Anticommuting sets for a compass model in a field on a triangle

Each site has a spin ½ with Pauli matrices X, Y, Z, and a string is a product of these. Enclose the lowest eigenvalue E₀ of
  (a) H = −Y₁Y₂ − 2Z₁Z₃ − 2X₂X₃ − 2X₁ − 2X₂ − X₃ − Z₁ − Z₂ − 2Z₃
  (b) H = −3Y₁Y₂ − 3Z₁Z₃ − 3X₂X₃ − 2Y₁ − 2Y₂ − 2Y₃
  (c) H = −4Z₁Z₂ − 4Y₁Y₃ − 2X₂X₃ − X₁ − 2X₂ − 2X₃

Bounds are rounded outwards (lower ones down, upper ones up). Percentages come from the rounded numbers as printed.

(a) Giving each term its own lowest eigenvalue, E₀ ≥ −14. These terms anticommute:
  Y₁Y₂ with Z₁Z₃, X₂X₃, X₁, X₂, Z₁, Z₂
  Z₁Z₃ with X₂X₃, X₁, X₃
  X₂X₃ with Z₂, Z₃
  X₁ with Z₁
  X₂ with Z₂
  X₃ with Z₃
A sum Σ aP of mutually anticommuting strings squares to Σ a², so it is at least −√(Σ a²). Splitting the terms into such groups,
  −2X₁ − Z₁ ≥ −√(4 + 1) = −√5
  −2X₂ − Z₂ ≥ −√(4 + 1) = −√5
  −Y₁Y₂ − 2X₂X₃ − 2Z₁Z₃ ≥ −√(1 + 4 + 4) = −3
  −X₃ − 2Z₃ ≥ −√(1 + 4) = −√5
and E₀ ≥ −3 − 3√5 ≥ −9.7083.

Putting a = ⟨P⟩ gives Σ⟨P⟩² ≤ 1 on any such set. These inequalities can be added with weights, even where the sets overlap. The weighted sets
  2 × {Y₁Y₂, X₁, Z₁}
  3 × {Y₁Y₂, X₂, Z₂}
  2 × {X₃, Z₃}
  2 × {X₂X₃, Z₃}
  2 × {Y₁Y₂, Z₁Z₃, X₁}
  2 × {Y₁Y₂, Z₁Z₃, X₂X₃}
add up to 9⟨Y₁Y₂⟩² + 4⟨Z₁Z₃⟩² + 4⟨X₂X₃⟩² + 4⟨X₁⟩² + 3⟨X₂⟩² + 2⟨X₃⟩² + 2⟨Z₁⟩² + 3⟨Z₂⟩² + 4⟨Z₃⟩² ≤ 13. By Cauchy–Schwarz, with each squared coupling divided by its coefficient in that sum,
  ⟨H⟩² ≤ 13·(1/9 + 4/4 + 4/4 + 4/4 + 4/3 + 1/2 + 1/2 + 1/3 + 4/4) = 793/9,
so E₀ ≥ −9.3868.

For an upper bound, take the state (unnormalized, with Z = 1 on ↑):
  7|↑↑↑⟩ + 2|↑↑↓⟩ + 5|↑↓↑⟩ + 2|↑↓↓⟩ + 3|↓↑↑⟩ + 2|↓↑↓⟩ + |↓↓↑⟩ + |↓↓↓⟩ on sites 1, 2 and 3, with ⟨X₁⟩ = 64/97, ⟨Z₁⟩ = 67/97, ⟨X₂⟩ = 88/97, ⟨Z₂⟩ = 35/97, ⟨X₃⟩ = 62/97, ⟨Z₃⟩ = 71/97, ⟨Y₁Y₂⟩ = 20/97, ⟨Z₁Z₃⟩ = 61/97, ⟨X₂X₃⟩ = 58/97
This gives ⟨H⟩ = −20/97 − 2·(61/97) − 2·(58/97) − 2·(64/97) − 2·(88/97) − 62/97 − 67/97 − 35/97 − 2·(71/97) = −868/97 ≤ −8.9484.

Hence −9.3868 ≤ E₀ ≤ −8.9484, a gap of 4.9% of the trial energy's depth below the spectrum's mean (at 0). Numerically (uncertified) E₀ ≈ −8.9879, so the lower bound has 91% of the slack. In the numerical ground state the sets have Σ⟨P⟩² ≈ 0.98, 0.99, 0.97, 0.95, 0.83, 0.80. Equality in the bound would need, among other things, ⟨Z₂⟩ ≈ 0.46, ⟨X₂X₃⟩ ≈ 0.69 and ⟨Z₁Z₃⟩ ≈ 0.69, where that state has 0.32, 0.63 and 0.63.

(b) Term by term, E₀ ≥ −15. These terms anticommute:
  Y₁Y₂ with Z₁Z₃, X₂X₃
  Z₁Z₃ with X₂X₃, Y₁, Y₃
  X₂X₃ with Y₂, Y₃
Grouping the terms,
  −3Y₁Y₂ − 3X₂X₃ − 3Z₁Z₃ ≥ −√(9 + 9 + 9) = −3√3
  −2Y₁ − 2Y₂ − 2Y₃ ≥ −6 (term by term)
and E₀ ≥ −6 − 3√3 ≥ −11.1962.

The weighted sets
  2 × {X₂X₃, Y₂}
  3 × {Y₁Y₂, Z₁Z₃, X₂X₃}
  2 × {Z₁Z₃, Y₁}
  2 × {Z₁Z₃, X₂X₃, Y₃}
add up to 3⟨Y₁Y₂⟩² + 7⟨Z₁Z₃⟩² + 7⟨X₂X₃⟩² + 2⟨Y₁⟩² + 2⟨Y₂⟩² + 2⟨Y₃⟩² ≤ 9. By Cauchy–Schwarz,
  ⟨H⟩² ≤ 9·(9/3 + 9/7 + 9/7 + 4/2 + 4/2 + 4/2) = 729/7,
so E₀ ≥ −27√7/7 ≥ −10.2051.

For an upper bound, take the state:
  −5i|↑↑↑⟩ + 5|↑↑↓⟩ + 7|↑↓↑⟩ + 3i|↑↓↓⟩ + 3|↓↑↑⟩ + 7i|↓↑↓⟩ + 5i|↓↓↑⟩ − 5|↓↓↓⟩ on sites 1, 2 and 3, with ⟨Y₁⟩ = ⟨Y₂⟩ = 25/27, ⟨Y₃⟩ = ⟨Y₁Y₂⟩ = 23/27, ⟨Z₁Z₃⟩ = ⟨X₂X₃⟩ = 10/27
This gives ⟨H⟩ = −3·(23/27) − 3·(10/27) − 3·(10/27) − 2·(25/27) − 2·(25/27) − 2·(23/27) = −275/27 ≤ −10.1851.

Hence −10.2051 ≤ E₀ ≤ −10.1851, a gap of 0.20% of the trial energy's depth below the spectrum's mean (at 0). Numerically E₀ ≈ −10.1854, so the lower bound has 99% of the slack. In the ground state the sets have Σ⟨P⟩² ≈ 0.99, 1.00, 0.99, 1.00. Equality in the bound would need, among other things, ⟨Y₁Y₂⟩ ≈ 0.88 and ⟨Y₃⟩ ≈ 0.88, where that state has 0.86 and 0.86.

(c) Term by term, E₀ ≥ −15. These terms anticommute:
  Z₁Z₂ with Y₁Y₃, X₂X₃, X₁, X₂
  Y₁Y₃ with X₂X₃, X₁, X₃
Grouping the terms,
  −4Z₁Z₂ − 2X₂X₃ − 4Y₁Y₃ ≥ −√(16 + 4 + 16) = −6
  −X₁ − 2X₂ − 2X₃ ≥ −5 (term by term)
and E₀ ≥ −11.

The weighted sets
  3 × {Z₁Z₂, X₂}
  2 × {Z₁Z₂, Y₁Y₃, X₁}
  4 × {Z₁Z₂, Y₁Y₃, X₂X₃}
  3 × {Y₁Y₃, X₃}
add up to 9⟨Z₁Z₂⟩² + 9⟨Y₁Y₃⟩² + 4⟨X₂X₃⟩² + 2⟨X₁⟩² + 3⟨X₂⟩² + 3⟨X₃⟩² ≤ 12. By Cauchy–Schwarz,
  ⟨H⟩² ≤ 12·(16/9 + 16/9 + 4/4 + 1/2 + 4/3 + 4/3) = 278/3,
so E₀ ≥ −9.6264.

For an upper bound, take the state:
  3|↑↑↑⟩ + 5|↑↑↓⟩ + |↑↓↑⟩ + 3|↑↓↓⟩ + 3|↓↑↑⟩ + |↓↑↓⟩ + 5|↓↓↑⟩ + 3|↓↓↓⟩ on sites 1, 2 and 3, with ⟨X₁⟩ = ⟨X₂X₃⟩ = 7/11, ⟨X₂⟩ = ⟨X₃⟩ = 9/11, ⟨Y₁Y₃⟩ = ⟨Z₁Z₂⟩ = 6/11
This gives ⟨H⟩ = −4·(6/11) − 4·(6/11) − 2·(7/11) − 7/11 − 2·(9/11) − 2·(9/11) = −105/11 ≤ −9.5454.

Hence −9.6264 ≤ E₀ ≤ −9.5454, a gap of 0.85% of the trial energy's depth below the spectrum's mean (at 0). Numerically E₀ ≈ −9.5498, so the lower bound has 95% of the slack. In the ground state the sets have Σ⟨P⟩² ≈ 0.97, 1.00, 1.00, 0.97. Equality in the bound would need, among other things, ⟨Z₁Z₂⟩ ≈ 0.55 and ⟨Y₁Y₃⟩ ≈ 0.55, where that state has 0.53 and 0.53.